Replacing the long-range repulsion in a 12-dot piece of the triangular lattice by a short-range lower bound

The dots, with one orbital each, lie on a triangular grid:

           1
 2   3   4   5
   6       7   8   9
            10  11
              12

The 19 nearest-neighbour bonds are 2–3–4–5, 7–8–9, 10–11–12, 1–4, 1–5, 2–6, 3–6, 4–7, 5–7, 5–8, 7–10, 8–10, 8–11, 9–11 and 10–12. The Hamiltonian is H = −t Σ hᵢⱼ + U Σ nᵢ↑nᵢ↓ + Σ Vᵢⱼnᵢnⱼ, where hᵢⱼ = Σσ (c†ᵢσ cⱼσ + h.c.) hops along a bond. Here t = 1 and U = 20, so energies are in units of t. The last sum has each pair of dots once. At r spacings apart, Vᵢⱼ is 4/r rounded to 0.01.

E₀ is the lowest energy of this finite extended Hubbard model with four electrons. How much of the repulsion can a short-range model keep, while staying below it as an operator?

Bounds are rounded outwards (lower ones down, upper ones up), and the uniform repulsion W is rounded down. Errors come from the printed numbers.

Up to one-body terms the repulsion is ½Σᵢⱼ Vᵢⱼnᵢnⱼ, with Vᵢᵢ = U. Some of its rows are:
dot 1: 20.00, 1.51, 2.31, 4.00, 4.00, 1.51, 2.31, 2.00, 1.51, 1.51, 1.33, 1.11
dot 2: 1.51, 20.00, 4.00, 2.00, 1.33, 4.00, 1.51, 1.11, 0.87, 1.15, 0.92, 0.92
dot 3: 2.31, 4.00, 20.00, 4.00, 2.00, 4.00, 2.31, 1.51, 1.11, 1.51, 1.15, 1.11
dot 4: 4.00, 2.00, 4.00, 20.00, 4.00, 2.31, 4.00, 2.31, 1.51, 2.00, 1.51, 1.33
dot 5: 4.00, 1.33, 2.00, 4.00, 20.00, 1.51, 4.00, 4.00, 2.31, 2.31, 2.00, 1.51
dot 6: 1.51, 4.00, 4.00, 2.31, 1.51, 20.00, 2.00, 1.33, 1.00, 1.51, 1.11, 1.15

Put xᵢ = nᵢ − ρᵢ, with ρ = (0.47, 0.5, 0.2, 0.27, 0.24, 0.32, 0.16, 0.3, 0.4, 0.31, 0.35, 0.48) rounded from the density of H's numerical ground state and adjusted so that Σxᵢ = 0; all eigenvalues below are on such neutral vectors. If V − W is positive semidefinite on them, dropping ½x·(V − W)x can only lower the energy. This is Onsager's argument, and it leaves the repulsion W and a one-body potential. The simpler model's ground state, tried in the full H, also gives an upper bound. A uniform on-site W can be as large as V's least eigenvalue, 14.512, whose charge pattern is (0.14, −0.13, 0.39, −0.60, 0.17, −0.10, 0.45, −0.36, 0.03, −0.16, 0.22, −0.04). With W = 14.51, the dropped term's mean in H's numerical ground state is spread over V's eigenvectors as follows.

eigenvalue v | ⟨x²⟩ along it | ½(v − 14.51)⟨x²⟩
14.512 | 0.2566 | 0.0003
14.587 | 0.2999 | 0.012
15.143 | 0.2943 | 0.093
15.440 | 0.2773 | 0.129
15.716 | 0.3398 | 0.205
15.982 | 0.3718 | 0.274
16.704 | 0.2526 | 0.277
18.306 | 0.1964 | 0.373
19.030 | 0.1896 | 0.428
22.453 | 0.0636 | 0.253
26.584 | 0.0261 | 0.158

A small semidefinite program then chooses, for each of three ranges, a W that is positive semidefinite on neutral vectors and makes that mean nearly least, and V − W ⪰ 0 is checked exactly after rounding. The longest-ranged W is not shown. The table has each entry where some W isn't 0.

dot or pair | V | W on-site | W up to one bond
1 | 20.00 | 15.66 | 17.42
2 | 20.00 | 15.81 | 18.21
3 | 20.00 | 14.90 | 16.79
4 | 20.00 | 13.87 | 16.33
5 | 20.00 | 14.17 | 16.71
6 | 20.00 | 16.02 | 17.57
7 | 20.00 | 14.58 | 16.51
8 | 20.00 | 14.34 | 16.82
9 | 20.00 | 16.07 | 17.48
10 | 20.00 | 13.76 | 17.34
11 | 20.00 | 14.60 | 17.27
12 | 20.00 | 16.06 | 17.83
1–4 | 4.00 | 0 | 1.16
1–5 | 4.00 | 0 | 1.50
2–3 | 4.00 | 0 | 1.65
2–6 | 4.00 | 0 | 2.05
3–4 | 4.00 | 0 | 1.03
3–6 | 4.00 | 0 | 1.42
4–5 | 4.00 | 0 | 1.11
4–7 | 4.00 | 0 | 0.84
5–7 | 4.00 | 0 | 1.24
5–8 | 4.00 | 0 | 1.19
7–8 | 4.00 | 0 | 1.13
7–10 | 4.00 | 0 | 1.36
8–9 | 4.00 | 0 | 1.35
8–10 | 4.00 | 0 | 1.21
8–11 | 4.00 | 0 | 1.24
9–11 | 4.00 | 0 | 1.59
10–11 | 4.00 | 0 | 1.44
10–12 | 4.00 | 0 | 1.82
11–12 | 4.00 | 0 | 1.66

Each interacting model's energy is certified by Cholesky factorization in every spin sector, in about 2.0 s. The best determinant found, with Sᶻ = 1, gives 2.154, which is 0.735 above the last row's upper bound. Errors are measured from that bound, as shares of this correlation energy.

W | largest eigenvalue of V − W | dropped term's mean in H's state | Σ⟨nᵢ↑nᵢ↓⟩ in the simpler model | E₀ ≥ | E₀ ≤ | lower bound's error
none (Hartree) | 26.58 | 20.832 | 0.69 | −25.878 | 16.552 | 3714%
uniform on-site | 12.07 | 2.202 | 0.03 | −1.148 | 2.383 | 349%
on-site | 11.49 | 1.496 | 0.03 | −0.408 | 2.139 | 249%
up to one bond | 5.50 | 0.399 | 0.02 | 0.995 | 1.449 | 58%
up to two bonds | 3.26 | 0.166 | 0.02 | 1.248 | 1.425 | 23%
all of V | 0.00 | 0.000 | 0.02 | 1.418 | 1.419 | –

Cutting V off in the fluctuations x, while keeping the one-body potential, isn't safe. Taking U alone or U and the bonds' Vᵢⱼ as W leaves least eigenvalues of −5.49 and −6.23 in V − W, and gives energies of about 5.951 and 1.462, both above E₀.